Traces of powers of H for the cluster model in a field on a triangle

Each site has a spin ½ with Pauli matrices X, Y, Z, and a string is a product of these. From symmetries and four moments of the spectrum, bound the lowest eigenvalue E₀ of
  (a) H = −4X₁Z₂Z₃ − 4Z₁X₂Z₃ − 4Z₁Z₂X₃ − X₁ − X₂ − X₃
  (b) H = −2X₁Z₂Z₃ − 2Z₁X₂Z₃ − 2Z₁Z₂X₃ − X₁ − X₂ − X₃
  (c) H = −X₁Z₂Z₃ − Z₁X₂Z₃ − Z₁Z₂X₃ − 3Y₁ − 3Y₂ − 3Y₃

Bounds are rounded outwards (lower ones down, upper ones up). Percentages come from the rounded numbers as printed.

(a) Let τ be the trace divided by 8, which picks out the constant term. Then τ(H) = 0 and τ(H²) = 16 + 16 + 16 + 1 + 1 + 1 = 51. The commuting pairs give
  2(−4X₁Z₂Z₃)(−4Z₁X₂Z₃) = 32Y₁Y₂
  2(−4X₁Z₂Z₃)(−4Z₁Z₂X₃) = 32Y₁Y₃
  2(−4X₁Z₂Z₃)(−X₁) = 8Z₂Z₃
  2(−4Z₁X₂Z₃)(−4Z₁Z₂X₃) = 32Y₂Y₃
  2(−4Z₁X₂Z₃)(−X₂) = 8Z₁Z₃
  2(−4Z₁Z₂X₃)(−X₃) = 8Z₁Z₂
  2(−X₁)(−X₂) = 2X₁X₂
  2(−X₁)(−X₃) = 2X₁X₃
  2(−X₂)(−X₃) = 2X₂X₃
so H² = 51 + 32Y₁Y₂ + 32Y₁Y₃ + 8Z₂Z₃ + 32Y₂Y₃ + 8Z₁Z₃ + 8Z₁Z₂ + 2X₁X₂ + 2X₁X₃ + 2X₂X₃. Pairing equal strings, τ(H³) = 0 and τ(H⁴) = 51² + 32² + 32² + 8² + 32² + 8² + 8² + 2² + 2² + 2² = 5877.

By Samuelson's inequality, a value taken by a fraction w of a list is within √(variance·(1/w − 1)) of its mean. With w = 1/8, E₀ ≥ −√(51·7) = −√357 ≥ −18.8945.

The string Z₁Z₂Z₃ anticommutes with every term, so −E₀ is a level of equal multiplicity, and E₀² fills at least 1/4 of the spectrum of H². For H², the variance is τ(H⁴) − τ(H²)². Here the mean is 51 and the variance is 5877 − 2601 = 3276. So E₀² ≤ 51 + √(3276·3) = 51 + 6√273, and E₀ ≥ −12.2531.

The best mixed state proportional to (H − b)² has as its energy the lower root of τ(H²)x² − τ(H³)x − τ(H²)². From 51x² − 2601 = 0, E₀ ≤ −√51 ≤ −7.1414. To do better, take the state (unnormalized, with Z = 1 on ↑):
  5|↑↑↑⟩ + 4|↑↑↓⟩ + 4|↑↓↑⟩ − 4|↑↓↓⟩ + 4|↓↑↑⟩ − 4|↓↑↓⟩ − 4|↓↓↑⟩ − 5|↓↓↓⟩ on sites 1, 2 and 3, with ⟨X₁⟩ = ⟨X₂⟩ = ⟨X₃⟩ = 8/73, ⟨X₁Z₂Z₃⟩ = ⟨Z₁X₂Z₃⟩ = ⟨Z₁Z₂X₃⟩ = 72/73
This gives ⟨H⟩ = −4·(72/73) − 4·(72/73) − 4·(72/73) − 8/73 − 8/73 − 8/73 = −888/73 ≤ −12.1643.

Hence −12.2531 ≤ E₀ ≤ −12.1643, a gap of 0.73% of the trial energy's depth below the spectrum's mean (at 0). Numerically (uncertified) E₀ ≈ −12.1652, so the lower bound has 99% of the slack.

(b) Here τ(H²) = 4 + 4 + 4 + 1 + 1 + 1 = 15. The commuting pairs give
  2(−2X₁Z₂Z₃)(−2Z₁X₂Z₃) = 8Y₁Y₂
  2(−2X₁Z₂Z₃)(−2Z₁Z₂X₃) = 8Y₁Y₃
  2(−2X₁Z₂Z₃)(−X₁) = 4Z₂Z₃
  2(−2Z₁X₂Z₃)(−2Z₁Z₂X₃) = 8Y₂Y₃
  2(−2Z₁X₂Z₃)(−X₂) = 4Z₁Z₃
  2(−2Z₁Z₂X₃)(−X₃) = 4Z₁Z₂
  2(−X₁)(−X₂) = 2X₁X₂
  2(−X₁)(−X₃) = 2X₁X₃
  2(−X₂)(−X₃) = 2X₂X₃
so H² = 15 + 8Y₁Y₂ + 8Y₁Y₃ + 4Z₂Z₃ + 8Y₂Y₃ + 4Z₁Z₃ + 4Z₁Z₂ + 2X₁X₂ + 2X₁X₃ + 2X₂X₃. Pairing equal strings, τ(H³) = 0 and τ(H⁴) = 15² + 8² + 8² + 4² + 8² + 4² + 4² + 2² + 2² + 2² = 477.

With w = 1/8, E₀ ≥ −√(15·7) = −√105 ≥ −10.2470.

The string Z₁Z₂Z₃ anticommutes with every term, so E₀² fills at least 1/4 of the spectrum of H². Here the mean is 15 and the variance is 477 − 225 = 252. So E₀² ≤ 15 + √(252·3) = 15 + 6√21, and E₀ ≥ −6.5189.

From 15x² − 225 = 0, E₀ ≤ −√15 ≤ −3.8729. To do better, take the state:
  3|↑↑↑⟩ + 2|↑↑↓⟩ + 2|↑↓↑⟩ − 2|↑↓↓⟩ + 2|↓↑↑⟩ − 2|↓↑↓⟩ − 2|↓↓↑⟩ − 3|↓↓↓⟩ on sites 1, 2 and 3, with ⟨X₁⟩ = ⟨X₂⟩ = ⟨X₃⟩ = 4/21, ⟨X₁Z₂Z₃⟩ = ⟨Z₁X₂Z₃⟩ = ⟨Z₁Z₂X₃⟩ = 20/21
This gives ⟨H⟩ = −2·(20/21) − 2·(20/21) − 2·(20/21) − 4/21 − 4/21 − 4/21 = −44/7 ≤ −6.2857.

Hence −6.5189 ≤ E₀ ≤ −6.2857, a gap of 3.7% of the trial energy's depth below the spectrum's mean (at 0). Numerically E₀ ≈ −6.2915, so the lower bound has 98% of the slack.

(c) Here τ(H²) = 1 + 1 + 1 + 9 + 9 + 9 = 30. The commuting pairs give
  2(−X₁Z₂Z₃)(−Z₁X₂Z₃) = 2Y₁Y₂
  2(−X₁Z₂Z₃)(−Z₁Z₂X₃) = 2Y₁Y₃
  2(−Z₁X₂Z₃)(−Z₁Z₂X₃) = 2Y₂Y₃
  2(−3Y₁)(−3Y₂) = 18Y₁Y₂
  2(−3Y₁)(−3Y₃) = 18Y₁Y₃
  2(−3Y₂)(−3Y₃) = 18Y₂Y₃
so H² = 30 + 20Y₁Y₂ + 20Y₁Y₃ + 20Y₂Y₃. Pairing equal strings, τ(H³) = 0 and τ(H⁴) = 30² + 20² + 20² + 20² = 2100.

With w = 1/8, E₀ ≥ −√(30·7) = −√210 ≥ −14.4914.

The string Z₁Z₂Z₃ anticommutes with every term, so E₀² fills at least 1/4 of the spectrum of H². Here the mean is 30 and the variance is 2100 − 900 = 1200. So E₀² ≤ 30 + √(1200·3) = 90, and E₀ ≥ −3√10 ≥ −9.4869.

From 30x² − 900 = 0, E₀ ≤ −√30 ≤ −5.4772. To do better, take the state:
  3|↑↑↑⟩ + (1 + 3i)|↑↑↓⟩ + (1 + 3i)|↑↓↑⟩ − 3|↑↓↓⟩ + (1 + 3i)|↓↑↑⟩ − 3|↓↑↓⟩ − 3|↓↓↑⟩ + (−1 − 3i)|↓↓↓⟩ on sites 1, 2 and 3, with ⟨Y₁⟩ = ⟨Y₂⟩ = ⟨Y₃⟩ = 18/19, ⟨X₁Z₂Z₃⟩ = ⟨Z₁X₂Z₃⟩ = ⟨Z₁Z₂X₃⟩ = 6/19
This gives ⟨H⟩ = −6/19 − 6/19 − 6/19 − 3·(18/19) − 3·(18/19) − 3·(18/19) = −180/19 ≤ −9.4736.

Hence −9.4869 ≤ E₀ ≤ −9.4736, a gap of 0.14% of the trial energy's depth below the spectrum's mean (at 0). Numerically E₀ ≈ −9.4868, so the upper bound has all of the slack, but for rounding.